Cutting planes from counting electrons and coupling spins: 3 electrons in 6 orbitals of GeSi⁺ at 2.90 Å

GeSi⁺, with its nuclei 2.90 Å apart along z. We keep 3 electrons in 6 localized ROHF/def2-TZVP orbitals of the doublet, and freeze the other 42. Filled in the mean field: 1 = σ(Ge–Si). Half filled: 2 = πx(Ge–Si). Empty: 3 = σ*(Ge–Si), 4 = πx*(Ge–Si), 5 = py(Ge), 6 = py(Si).

H = Σ h_pq E_pq + ½ Σ (pq|rs)(E_pq E_rs − δ_qr E_ps), where E_pq = a_p†a_q + b_p†b_q, and a and b annihilate up and down electrons. Our bounds are for this finite model, defined by these rounded integrals, with h_pq = h_qp, (pq|rs) = (qp|rs) = (rs|pq) and all others zero. All energies are in millihartree.
h11 = −1228, h22 = −1008, h33 = −899, h44 = −921, h55 = −942, h66 = −963, h13 = 8, h24 = 14, h56 = −32
(11|11) = 382, (11|22) = 285, (11|33) = 318, (11|44) = 269, (11|55) = 265, (11|66) = 279, (22|22) = 271, (22|33) = 261, (22|44) = 264, (22|55) = 247, (22|66) = 240, (33|33) = 301, (33|44) = 261, (33|55) = 261, (33|66) = 259, (44|44) = 273, (44|55) = 237, (44|66) = 257, (55|55) = 364, (55|66) = 165, (66|66) = 377
(12|12) = 25, (13|13) = 81, (14|14) = 8, (15|15) = 12, (16|16) = 14, (23|23) = 12, (24|24) = 88, (25|25) = 11, (26|26) = 9, (34|34) = 14, (35|35) = 13, (36|36) = 13, (45|45) = 10, (46|46) = 12, (56|56) = 1
(11|13) = −9, (11|24) = −8, (11|56) = 4, (22|13) = 2, (22|24) = 4, (33|24) = 1, (33|56) = −1, (44|13) = −9, (44|24) = −11, (44|56) = −2, (55|13) = 68, (55|24) = 74, (55|56) = −2, (66|13) = −75, (66|24) = −79, (66|56) = −2
(12|14) = −2, (12|34) = 16, (13|24) = 67, (14|23) = 10, (14|34) = −1, (15|16) = 5, (15|35) = 12, (15|36) = −2, (16|35) = 2, (16|36) = −12, (25|26) = 1, (25|45) = 10, (25|46) = −1, (26|45) = 1, (26|46) = −10, (35|36) = −1, (45|46) = −1

How far can a lower bound on the energy E of the lowest doublet be raised by linear inequalities that can be derived by hand, with no new matrix conditions? The variational 2-RDM (two-electron reduced density matrix) lower bound, or bootstrap, is a semidefinite program. Its unknowns are the one- and two-body moments (expectation values), and it minimizes ⟨H⟩ under conditions that the true state meets. The moments that it finds, the minimizer, need not be those of any state. They can be taken real, and averaged over spin rotations and the changes of orbitals' signs that leave H unchanged. For an open shell, averaging over rotations makes the program smaller but the bound weaker. We start with the sum rules ⟨N⟩ = 3, ⟨E_pq N⟩ = 3⟨E_pq⟩ and ⟨S²⟩ = ¾, and with ⟨O†O⟩ ≥ 0 for every O that removes two electrons (the P condition), adds two (Q) or moves one (G). At each step we try several further conditions, and keep the cheapest that gains at least three quarters as much as the best.

For orbital 1, say, n1 = E11, m1 = 2 − n1, S1 is its spin, and z1, s1 and d1 project on zero, single and double occupation. A configuration lists the number of electrons in each orbital. The upper bound comes from a trial state, here the lowest doublet eigenvector, at −2564.142. Its main configurations, with their weights rounded down, are 210000 94.8%, 101100 3.3%, 012000 1.2%, 200100 0.16%, 010011 0.11%, 010002 0.09%. Numbers are computed in floating point unless they are called proved. Proved bounds are rounded outwards. Unproved energies and gains can be off by 1 in their last digit, as we round them so that they add up. Working uses the printed numbers, an expectation value given without working uses the unrounded moments, and a 0 may be a small number rounded.

Step 1. P, Q and G give −2566.568, which leaves a gap of 2.426. We show a few of the moments, rounded, in units of 10⁻⁴. We mostly pick ones that differ a lot from the trial state's, or that a test below depends on.
moment | meaning | trial state | minimizer
z1 | σ(Ge–Si) empty | 163 | 238
S1·S4 | spin correlation of σ(Ge–Si) and πx*(Ge–Si) | 60 | 90
S2·S3 | spin correlation of πx(Ge–Si) and σ*(Ge–Si) | −1 | 60
S2·S6 | spin correlation of πx(Ge–Si) and py(Si) | 0 | 8
S3·S4 | spin correlation of σ*(Ge–Si) and πx*(Ge–Si) | −81 | −167
E31² | a pair from σ(Ge–Si) to σ*(Ge–Si) | −2203 | −2424
E41E32 | electrons from σ(Ge–Si) to πx*(Ge–Si) and from πx(Ge–Si) to σ*(Ge–Si) | 675 | 373
Against the trial state, the minimizer changes the terms of H that move no electrons by +4.83. Among the others, it saves most on moving two electrons from σ(Ge–Si) and πx(Ge–Si) to σ*(Ge–Si) and πx*(Ge–Si) (−3.38), then a pair from σ(Ge–Si) to σ*(Ge–Si) (−1.79).

To find the numbered tests, we scan thousands of simple inequalities at the minimizer, and pick a few that it breaks, favouring short ones with a large estimated gain.

(1) While πx(Ge–Si) holds one electron, the other orbitals have spin 0 or 1, to make ½ in all. Then S2·S = ½(S² + S2² − (S − S2)²) is ¾ or −¼. So S2·S ≤ ¾ s2.
⟨S2·S⟩ = ⟨¾ s2 + S1·S2 + S2·S3 + S2·S4 + S2·S5 + S2·S6⟩ = ¾(9513) + (−9) + 60 + (−7) + 7 + 8 ≈ 7194
⟨¾ s2 − S2·S⟩ = ¾(9513) − 7194 ≈ −59, which is impossible. The trial state gives 0.5.

(2) An odd number of electrons in πx*(Ge–Si) leaves a net spin. With Y = n4 − 1 and T = 2 S1 + 2 S3 + S4, Y + 2Tz is odd, so its square is at least 1, and averaging over rotations gives 3Y² + 4T² ≥ 3.
⟨Y²⟩ = ⟨1 − n4 + 2 d4⟩ = 10000 − 434 + 2(3) = 9572
⟨T²⟩ = ⟨3 s1 + 3 s3 + ¾ s4 + 8 S1·S3 + 4 S1·S4 + 4 S3·S4⟩ = 3(328) + 3(387) + ¾(427) + 8(−257) + 4(90) + 4(−167) ≈ 101
⟨3Y² + 4T² − 3⟩ = 3(9572) + 4(101) − 30000 = −880, which is impossible. The trial state gives 353. Mixing in 880/1233 ≈ 71% of the trial state would repair it, so alone it can close at most that much of the gap.

(3) W = S1·S3 − S1·S4 vanishes unless σ(Ge–Si) has an unpaired electron. If only orbital 3 has one too, W ≥ −¾, and if only 4 has, W ≥ −¼. If both have, W is 0 in the quartet and ±½√3 in the doublets. So, rounding down, W ≥ −⅞ s1.
⟨⅞ s1 + S1·S3 − S1·S4⟩ = ⅞(328) + (−257) − 90 = −60, which is impossible. The trial state gives 3.8.

A triangle inequality says that the probabilities of an occupation pattern on three spin orbitals and of its opposite have a nonnegative sum.
A condition's cost is its number of Lagrange multipliers: one for an equation or inequality, and r(r + 1)/2 for each spin block with r rows, which makes 2034 for P, Q and G. Its gain is the rise in the bound when we add it and solve again.
condition | cost | gain
(1) alone | 1 | 0.355
(2) alone | 1 | 0.215
(3) alone | 1 | 0.149
(1) for every choice of orbitals | 6 | 0.355
(2) for every choice of orbitals | 60 | 0.215
(3) for every choice of orbitals | 120 | 0.149
all triangle inequalities | 440 | 0.225
We keep (1) alone, and the gap falls to 2.071.

Step 2.
moment | meaning | trial state | minimizer
z1 | σ(Ge–Si) empty | 163 | 220
S1·S4 | spin correlation of σ(Ge–Si) and πx*(Ge–Si) | 60 | 94
S2·S3 | spin correlation of πx(Ge–Si) and σ*(Ge–Si) | −1 | 48
S3·S4 | spin correlation of σ*(Ge–Si) and πx*(Ge–Si) | −81 | −146
E41E32 | electrons from σ(Ge–Si) to πx*(Ge–Si) and from πx(Ge–Si) to σ*(Ge–Si) | 675 | 468

(4) The spin of πx*(Ge–Si) can couple to σ(Ge–Si) only while that holds one electron, and S1·S4 is −¾ in a singlet and ¼ in a triplet. So S1·S4 ≤ ¼ s1.
⟨¼ s1 − S1·S4⟩ = ¼(356) − 94 = −5, which is impossible. The trial state gives 24.7. So alone it can close at most 5/29.7 ≈ 17% of the gap.

(5) Let T = S1 + S3 + S4, the spin of σ(Ge–Si), σ*(Ge–Si) and πx*(Ge–Si), and R = S − T. They must couple to spin ½, so T·S = ½(S² + T² − R²) is 0 if T² = 0, and otherwise has these ranges: T² = ¾, −¼ to ¾; T² = 2, −½ to 1; T² = 15/4, −¾ to 5/4. So T² − T·S ≥ 0.
⟨T·R⟩ = ⟨S1·S2 + S1·S5 + S1·S6 + S2·S3 + S3·S5 + S3·S6 + S2·S4 + S4·S5 + S4·S6⟩ = −20 + 5 + 5 + 48 + 7 + 9 + (−10) + 0 + (−1) = 43
With T·S = T² + T·R, ⟨T² − T·S⟩ = ⟨−T·R⟩ = −43, which is impossible. The trial state gives 0.5.

(6) The spin of σ*(Ge–Si) can't pair fully with σ(Ge–Si) and πx*(Ge–Si) at once. They have spin j ≤ 1, and its product with a spin ½ is at least −(j + 1)/2. So S3·(S1 + S4) ≥ −s3.
⟨s3 + S1·S3 + S3·S4⟩ = 384 + (−258) + (−146) = −20, which is impossible. The trial state gives 25.2. So alone it can close at most 20/45.2 ≈ 44% of the gap.

condition | cost | gain
(4) alone | 1 | 0.003
(5) alone | 1 | 0.050
(6) alone | 1 | 0.019
(2) alone | 1 | 0.003
(4), (5) and (6) | 3 | 0.052
(5) for every choice of orbitals | 10 | 0.050
(4) for every choice of orbitals | 30 | 0.003
(6) for every choice of orbitals | 60 | 0.019
all triangle inequalities | 440 | 0.026
The last addition has cut the gain of (2) from 0.215 to 0.003. We keep (5) alone, and the gap falls to 2.021.

Step 3.
moment | meaning | trial state | minimizer
d3 | σ*(Ge–Si) doubly occupied | 128 | 150
m1n3 | holes in σ(Ge–Si) times electrons in σ*(Ge–Si) | 850 | 1048
S2·S3 | spin correlation of πx(Ge–Si) and σ*(Ge–Si) | −1 | 35
S3·S4 | spin correlation of σ*(Ge–Si) and πx*(Ge–Si) | −81 | −142
E31E42 | electrons from σ(Ge–Si) to σ*(Ge–Si) and from πx(Ge–Si) to πx*(Ge–Si) | −2446 | −2688

(7) An odd number of electrons in σ(Ge–Si), σ*(Ge–Si) and πx*(Ge–Si) leaves a net spin. With Y = m1 − n3 + n4 − 1 and T = S1 + S3 + S4, Y + 2Tz is odd, so 3Y² + 4T² ≥ 3.
⟨Y²⟩ = ⟨1 − m1 + 3 n3 − n4 + 2 z1 + 2 d3 + 2 d4 − 2 m1n3 + 2 m1n4 − 2 n3n4⟩ = 10000 − 802 + 3(697) − 441 + 2(211) + 2(150) + 2(3) − 2(1048) + 2(462) − 2(434) = 9536
⟨T²⟩ = ⟨¾ s1 + ¾ s3 + ¾ s4 + 2 S1·S3 + 2 S1·S4 + 2 S3·S4⟩ = ¾(379) + ¾(398) + ¾(435) + 2(−259) + 2(92) + 2(−142) = 291
⟨3Y² + 4T² − 3⟩ = 3(9536) + 4(291) − 30000 = −228, which is impossible. The trial state gives 143. So alone it can close at most 228/371 ≈ 61% of the gap.

(8) W = 2 S1·S3 + S3·S4 vanishes unless σ*(Ge–Si) has an unpaired electron. If only orbital 1 has one too, W ≥ −3/2, and if only 4 has, W ≥ −¾. If both have, W is ¾ in the quartet and −¾ ± ½√3 in the doublets. So, rounding down, W ≥ −(13/8) s3.
⟨(13/8) s3 + 2 S1·S3 + S3·S4⟩ = (13/8)(398) + 2(−259) + (−142) = −13.25, which is impossible. The trial state gives 4.3. So alone it can close at most 13.25/17.55 ≈ 75% of the gap.

condition | cost | gain
(7) alone | 1 | 0.040
(8) alone | 1 | 0.011
(6) alone | 1 | 0.002
(7) for every choice of orbitals | 60 | 0.040
(8) for every choice of orbitals | 120 | 0.011
all triangle inequalities | 440 | 0.040
We keep (7) alone, and the gap falls to 1.981.

In one more step we solve with 4 conditions, but the one that we would keep narrows the gap by under 1%. We stop without it.

Erdahl's T1 condition is ⟨O†O + OO†⟩ ≥ 0 for any sum O of products of three annihilators. The three-body terms cancel. T2 is like T1, but for products of a creator followed by two annihilators. T2′ extends T2 by letting each of its two squares add its own single annihilators, on any of the same orbitals, to O.
These three additions cost 3, and close 18% of the gap. Leaving out each addition in turn would lose 0.089, 0.064 and 0.040. For comparison, P, Q and G would leave 1.824 with all of T1 at a cost of 2695, or 0.399 with all of T2′ at a cost of 30201. On top of all of T2′, our inequalities would still gain 0.004, so it doesn't imply them all.

For the member of the multiplet with Sz = S, which S₊ annihilates, instead of the average over rotations, P, Q and G alone would cost 5772 and leave an energy gap of 1.007.

For the conditions that we kept, the Lagrange multipliers write H as a constant plus terms with nonnegative expectation values (a sum-of-squares certificate, too long to print). Rounding them and the trial state, checking in exact arithmetic and rounding the result outwards proves −2566.124 ≤ E ≤ −2564.142.
Evaluating the certificate in the trial state shows where the remaining gap is, rounded so as to add up: 0.482 in P, 0.241 in Q, 1.211 in G, 0.003 in (1), 0.002 in (5) and 0.042 in (7).